Temple's inequality for two bosons and an impurity on a pentagon

The bonds ⟨ij⟩ are 1–2, 1–5, 2–3, 3–4, 4–5. Two bosons hop with amplitude −t and an impurity with −t′. Two bosons on one site have energy U, and each boson on the impurity's site adds V. Enclose the lowest eigenvalue E₀ for
  (a) t = 1; t′ = 4; U = 8; V = −1
  (b) t = 2; t′ = 2; U = 2; V = 3

Bounds on energies and overlaps are rounded outwards (lower ones down, upper ones up). Percentages come from the rounded numbers as printed.

(a) Let ψ depend on the particles' sites, in the order named. No off-diagonal element is positive, so by Perron–Frobenius some ground state is nonnegative and has every symmetry. Up to the site permutations (1 2 3 4 5) and (1 2)(3 5), and exchanging the bosons, the amplitudes (with their weights) are ψ₁ on [1,1,1] (5), ψ₂ on [1,1,2] (10), ψ₃ on [1,1,3] (10), ψ₄ on [1,2,1] (20), ψ₅ on [1,2,3] (20), ψ₆ on [1,2,4] (10), ψ₇ on [1,3,1] (20), ψ₈ on [1,3,2] (10), ψ₉ on [1,3,4] (20). The weight w counts the configurations that share an amplitude. H is symmetric for the squared norm Σ wψ², and ⟨H⟩ = Σ wψ(Hψ)/Σ wψ². On the amplitudes, H acts as
  (Hψ)₁ = 6ψ₁ − 8ψ₂ − 4ψ₄
  (Hψ)₂ = −4ψ₁ + 8ψ₂ − 4ψ₃ − 2ψ₄ − 2ψ₅
  (Hψ)₃ = −4ψ₂ + 4ψ₃ − 2ψ₅ − 2ψ₆
  (Hψ)₄ = −ψ₁ − ψ₂ − 5ψ₄ − 4ψ₅ − ψ₇ − ψ₈
  (Hψ)₅ = −ψ₂ − ψ₃ − 4ψ₄ − 4ψ₆ − ψ₇ − ψ₉
  (Hψ)₆ = −2ψ₃ − 8ψ₅ − 2ψ₉
  (Hψ)₇ = −ψ₄ − ψ₅ − 2ψ₇ − 4ψ₈ − 5ψ₉
  (Hψ)₈ = −2ψ₄ − 8ψ₇ − 2ψ₉
  (Hψ)₉ = −ψ₅ − ψ₆ − 5ψ₇ − ψ₈ − 4ψ₉

Delete row and column 7. What is left maps (1, 1, 1, 2, 2, 2, 1, 1) to (−10, −8, −8, −21, −19, −20, −6, −9), so none of its levels is below the smallest entry-by-entry ratio of the second vector to the first (Barta). By interlacing, the second level of these equations is at least β = −21/2. Then ⟨(H − E₀)(H − β)⟩ ≥ 0 gives E₀ ≥ ⟨H⟩ − σ²/(β − ⟨H⟩), for a state of variance σ² with ⟨H⟩ < β (Temple), while E₀ ≤ ⟨H⟩.

ψ = (1, 1, 1, 3, 3, 3, 4, 4, 4) has Hψ = (−14, −12, −12, −37, −34, −34, −50, −46, −46), and
  ⟨ψ|ψ⟩ = 5 + 10 + 10 + 180 + 180 + 90 + 320 + 160 + 320 = 1275
  ⟨ψ|Hψ⟩ = −70 − 120 − 120 − 2220 − 2040 − 1020 − 4000 − 1840 − 3680 = −15110
  ⟨Hψ|Hψ⟩ = 980 + 1440 + 1440 + 27380 + 23120 + 11560 + 50000 + 21160 + 42320 = 179400
So ⟨H⟩ = −15110/1275 = −3022/255 ≤ −11.8509 and σ² = 179400/1275 − (15110/1275)² ≈ 0.2601. In terms of the three sums, Temple's bound is (β⟨ψ|Hψ⟩ − ⟨Hψ|Hψ⟩)/(β⟨ψ|ψ⟩ − ⟨ψ|Hψ⟩), so E₀ ≥ [−(21/2)·(−15110) − 179400]/[−(21/2)·1275 + 15110] = −8298/689 ≥ −12.0436.

ψ = (3, 3, 3, 9, 8, 8, 12, 11, 11) has Hψ = (−42, −34, −32, −106, −97, −92, −140, −136, −131), and
  ⟨ψ|ψ⟩ = 45 + 90 + 90 + 1620 + 1280 + 640 + 2880 + 1210 + 2420 = 10275
  ⟨ψ|Hψ⟩ = −630 − 1020 − 960 − 19080 − 15520 − 7360 − 33600 − 14960 − 28820 = −121950
  ⟨Hψ|Hψ⟩ = 8820 + 11560 + 10240 + 224720 + 188180 + 84640 + 392000 + 184960 + 343220 = 1448340
So ⟨H⟩ = −121950/10275 = −1626/137 ≤ −11.8686 and σ² = 1448340/10275 − (121950/10275)² ≈ 0.0937. Then E₀ ≥ [−(21/2)·(−121950) − 1448340]/[−(21/2)·10275 + 121950] ≥ −11.9371. This state's squared overlap with the ground state is at least (β − ⟨H⟩)/(β − E₀) (Eckart), and so by the lower bound at least 0.952.

Hence −11.9371 ≤ E₀ ≤ −11.8686, a gap of 0.63% of the trial energy's depth below the best unsymmetrized configuration (at −1). Numerically (uncertified) E₀ ≈ −11.8742, so the lower bound has 92% of the slack.

(b) Now
  (Hψ)₁ = 8ψ₁ − 4ψ₂ − 8ψ₄
  (Hψ)₂ = −2ψ₁ + 2ψ₂ − 2ψ₃ − 4ψ₄ − 4ψ₅
  (Hψ)₃ = −2ψ₂ − 4ψ₅ − 4ψ₆
  (Hψ)₄ = −2ψ₁ − 2ψ₂ + ψ₄ − 2ψ₅ − 2ψ₇ − 2ψ₈
  (Hψ)₅ = −2ψ₂ − 2ψ₃ − 2ψ₄ − 2ψ₆ − 2ψ₇ − 2ψ₉
  (Hψ)₆ = −4ψ₃ − 4ψ₅ − 4ψ₉
  (Hψ)₇ = −2ψ₄ − 2ψ₅ + ψ₇ − 2ψ₈ − 4ψ₉
  (Hψ)₈ = −4ψ₄ − 4ψ₇ − 4ψ₉
  (Hψ)₉ = −2ψ₅ − 2ψ₆ − 4ψ₇ − 2ψ₈ − 2ψ₉

Delete row and column 5. What is left maps (2, 2, 2, 3, 3, 4, 5, 5) to (−16, −16, −16, −23, −28, −32, −48, −42), so β = −48/5.

ψ = (2, 3, 3, 2, 4, 4, 3, 3, 4) has Hψ = (−12, −28, −38, −28, −38, −44, −31, −36, −42), and
  ⟨ψ|ψ⟩ = 20 + 90 + 90 + 80 + 320 + 160 + 180 + 90 + 320 = 1350
  ⟨ψ|Hψ⟩ = −120 − 840 − 1140 − 1120 − 3040 − 1760 − 1860 − 1080 − 3360 = −14320
  ⟨Hψ|Hψ⟩ = 720 + 7840 + 14440 + 15680 + 28880 + 19360 + 19220 + 12960 + 35280 = 154380
So ⟨H⟩ = −14320/1350 = −1432/135 ≤ −10.6074 and σ² = 154380/1350 − (14320/1350)² ≈ 1.8385. Then E₀ ≥ [−(48/5)·(−14320) − 154380]/[−(48/5)·1350 + 14320] = −4227/340 ≥ −12.4324.

ψ = (6, 10, 13, 9, 14, 16, 11, 13, 15) has Hψ = (−64, −110, −140, −99, −148, −168, −121, −140, −160), and
  ⟨ψ|ψ⟩ = 180 + 1000 + 1690 + 1620 + 3920 + 2560 + 2420 + 1690 + 4500 = 19580
  ⟨ψ|Hψ⟩ = −1920 − 11000 − 18200 − 17820 − 41440 − 26880 − 26620 − 18200 − 48000 = −210080
  ⟨Hψ|Hψ⟩ = 20480 + 121000 + 196000 + 196020 + 438080 + 282240 + 292820 + 196000 + 512000 = 2254640
So ⟨H⟩ = −210080/19580 ≤ −10.7293 and σ² = 2254640/19580 − (210080/19580)² ≈ 0.0319. Then E₀ ≥ [−(48/5)·(−210080) − 2254640]/[−(48/5)·19580 + 210080] ≥ −10.7576. This state's squared overlap with the ground state is at least 0.975.

Hence −10.7576 ≤ E₀ ≤ −10.7293, a gap of 0.26% of the trial energy's depth below the best unsymmetrized configuration (at 0). Numerically E₀ ≈ −10.7329, so the lower bound has 87% of the slack.